Local energies for the transverse-field Ising model on a strip of three triangles

The bonds ⟨ij⟩ are 1–2, 1–3, 2–3, 2–4, 3–4, 3–5, 4–5. With Pauli matrices, H = Σ J ZᵢZⱼ − Σ h Xᵢ. Enclose the lowest eigenvalue E₀ for
  (a) J = 1 on 1–2, 4–5 and −1 elsewhere; h = 3 on sites 1, 5 and 2 elsewhere
  (b) J = 1; h = 4

Bounds are rounded outwards (lower ones down, upper ones up). Percentages come from the rounded numbers as printed.

(a) No off-diagonal element is positive, so by Perron–Frobenius some ground state is nonnegative and has every symmetry. Up to the site permutation (1 5)(2 4), and flipping all spins, the amplitudes (with their weights) are ψ₁ on ↑↑↑↑↑ (2), ψ₂ on ↓↑↑↑↑ (4), ψ₃ on ↑↓↑↑↑ (4), ψ₄ on ↑↑↓↑↑ (2), ψ₅ on ↓↓↑↑↑ (4), ψ₆ on ↓↑↓↑↑ (4), ψ₇ on ↓↑↑↓↑ (4), ψ₈ on ↓↑↑↑↓ (2), ψ₉ on ↑↓↓↑↑ (4), ψ₁₀ on ↑↓↑↓↑ (2). The weight w counts the configurations that share an amplitude. H is symmetric for the squared norm Σ wψ², and ⟨H⟩ = Σ wψ(Hψ)/Σ wψ². On the amplitudes, H acts as
  (Hψ)₁ = −3ψ₁ − 6ψ₂ − 4ψ₃ − 2ψ₄
  (Hψ)₂ = −3ψ₁ − 3ψ₂ − 2ψ₅ − 2ψ₆ − 2ψ₇ − 3ψ₈
  (Hψ)₃ = −2ψ₁ − ψ₃ − 3ψ₅ − 3ψ₇ − 2ψ₉ − 2ψ₁₀
  (Hψ)₄ = −2ψ₁ + 5ψ₄ − 6ψ₆ − 4ψ₉
  (Hψ)₅ = −2ψ₂ − 3ψ₃ + ψ₅ − 2ψ₆ − 3ψ₉
  (Hψ)₆ = −2ψ₂ − 3ψ₄ − 2ψ₅ + ψ₆ − 2ψ₇ − 3ψ₁₀
  (Hψ)₇ = −2ψ₂ − 3ψ₃ − 2ψ₆ − 3ψ₇ − 3ψ₉
  (Hψ)₈ = −6ψ₂ − 3ψ₈ − 4ψ₉ − 2ψ₁₀
  (Hψ)₉ = −2ψ₃ − 2ψ₄ − 3ψ₅ − 3ψ₇ − 2ψ₈ + 3ψ₉
  (Hψ)₁₀ = −4ψ₃ − 6ψ₆ − 2ψ₈ − 3ψ₁₀
The row sums are −15, −15, −13, −7, −9, −11, −13, −15, −9, −15, so E₀ ≥ −15 (Gershgorin).

For any positive ψ, the lowest level is a weighted average of the entry-by-entry ratios Hψ/ψ, as the overlap of ψ with that nonnegative ground state shows. So the least ratio is a lower bound (Barta), while ⟨H⟩ is an upper bound. ψ = (5, 5, 4, 3, 3, 4, 4, 5, 3, 5) gives Hψ = (−67, −67, −51, −31, −36, −44, −51, −67, −36, −65), with ratios of about −13.4, −13.4, −12.75, −10.33, −12, −11, −12.75, −13.4, −12, −13. The least gives E₀ ≥ −67/5 = −13.4, and ⟨H⟩ = (−670 − 1340 − 816 − 186 − 432 − 704 − 816 − 670 − 432 − 650)/(50 + 100 + 64 + 18 + 36 + 64 + 64 + 50 + 36 + 50) = −1679/133 ≤ −12.6240.

ψ = (20, 20, 14, 9, 10, 12, 14, 20, 10, 17) gives Hψ = (−254, −252, −180, −107, −126, −154, −178, −254, −128, −219), with ratios of about −12.7, −12.6, −12.86, −11.89, −12.6, −12.83, −12.71, −12.7, −12.8, −12.88. The least gives E₀ ≥ −219/17 ≥ −12.8824, and ⟨H⟩ = (−10160 − 20160 − 10080 − 1926 − 5040 − 7392 − 9968 − 10160 − 5120 − 7446)/(800 + 1600 + 784 + 162 + 400 + 576 + 784 + 800 + 400 + 578) ≤ −12.7036.

Hence −12.8824 ≤ E₀ ≤ −12.7036, a gap of 1.8% of the trial energy's depth below the best unsymmetrized configuration (at −3). Numerically (uncertified) E₀ ≈ −12.7057, so the lower bound has 99% of the slack.

(b) Now
  (Hψ)₁ = 7ψ₁ − 8ψ₂ − 8ψ₃ − 4ψ₄
  (Hψ)₂ = −4ψ₁ + 3ψ₂ − 4ψ₅ − 4ψ₆ − 4ψ₇ − 4ψ₈
  (Hψ)₃ = −4ψ₁ + ψ₃ − 4ψ₅ − 4ψ₇ − 4ψ₉ − 4ψ₁₀
  (Hψ)₄ = −4ψ₁ − ψ₄ − 8ψ₆ − 8ψ₉
  (Hψ)₅ = −4ψ₂ − 4ψ₃ − 3ψ₅ − 4ψ₆ − 4ψ₉
  (Hψ)₆ = −4ψ₂ − 4ψ₄ − 4ψ₅ − ψ₆ − 4ψ₇ − 4ψ₁₀
  (Hψ)₇ = −4ψ₂ − 4ψ₃ − 4ψ₆ − 7ψ₇ − 4ψ₉
  (Hψ)₈ = −8ψ₂ − ψ₈ − 8ψ₉ − 4ψ₁₀
  (Hψ)₉ = −4ψ₃ − 4ψ₄ − 4ψ₅ − 4ψ₇ − 4ψ₈ − 3ψ₉
  (Hψ)₁₀ = −8ψ₃ − 8ψ₆ − 4ψ₈ − ψ₁₀
The row sums are −13, −17, −19, −21, −19, −21, −23, −21, −23, −21, so E₀ ≥ −23.

ψ = (3, 4, 4, 5, 4, 5, 5, 5, 5, 5) gives Hψ = (−63, −76, −84, −97, −84, −97, −107, −97, −107, −97), with ratios −21, −19, −21, −19.4, −21, −19.4, −21.4, −19.4, −21.4, −19.4. The least gives E₀ ≥ −107/5 = −21.4, and ⟨H⟩ = (−378 − 1216 − 1344 − 970 − 1344 − 1940 − 2140 − 970 − 2140 − 970)/(18 + 64 + 64 + 50 + 64 + 100 + 100 + 50 + 100 + 50) = −3353/165 ≤ −20.3212.

ψ = (11, 14, 15, 17, 15, 17, 19, 17, 19, 17) gives Hψ = (−223, −274, −309, −349, −305, −345, −393, −349, −389, −341), with ratios of about −20.27, −19.57, −20.6, −20.53, −20.33, −20.29, −20.68, −20.53, −20.47, −20.06. The least gives E₀ ≥ −393/19 ≥ −20.6843, and ⟨H⟩ = (−4906 − 15344 − 18540 − 11866 − 18300 − 23460 − 29868 − 11866 − 29564 − 11594)/(242 + 784 + 900 + 578 + 900 + 1156 + 1444 + 578 + 1444 + 578) ≤ −20.3751.

Hence −20.6843 ≤ E₀ ≤ −20.3751, a gap of 1.8% of the trial energy's depth below the best unsymmetrized configuration (at −3). Numerically E₀ ≈ −20.3798, so the lower bound has 98% of the slack.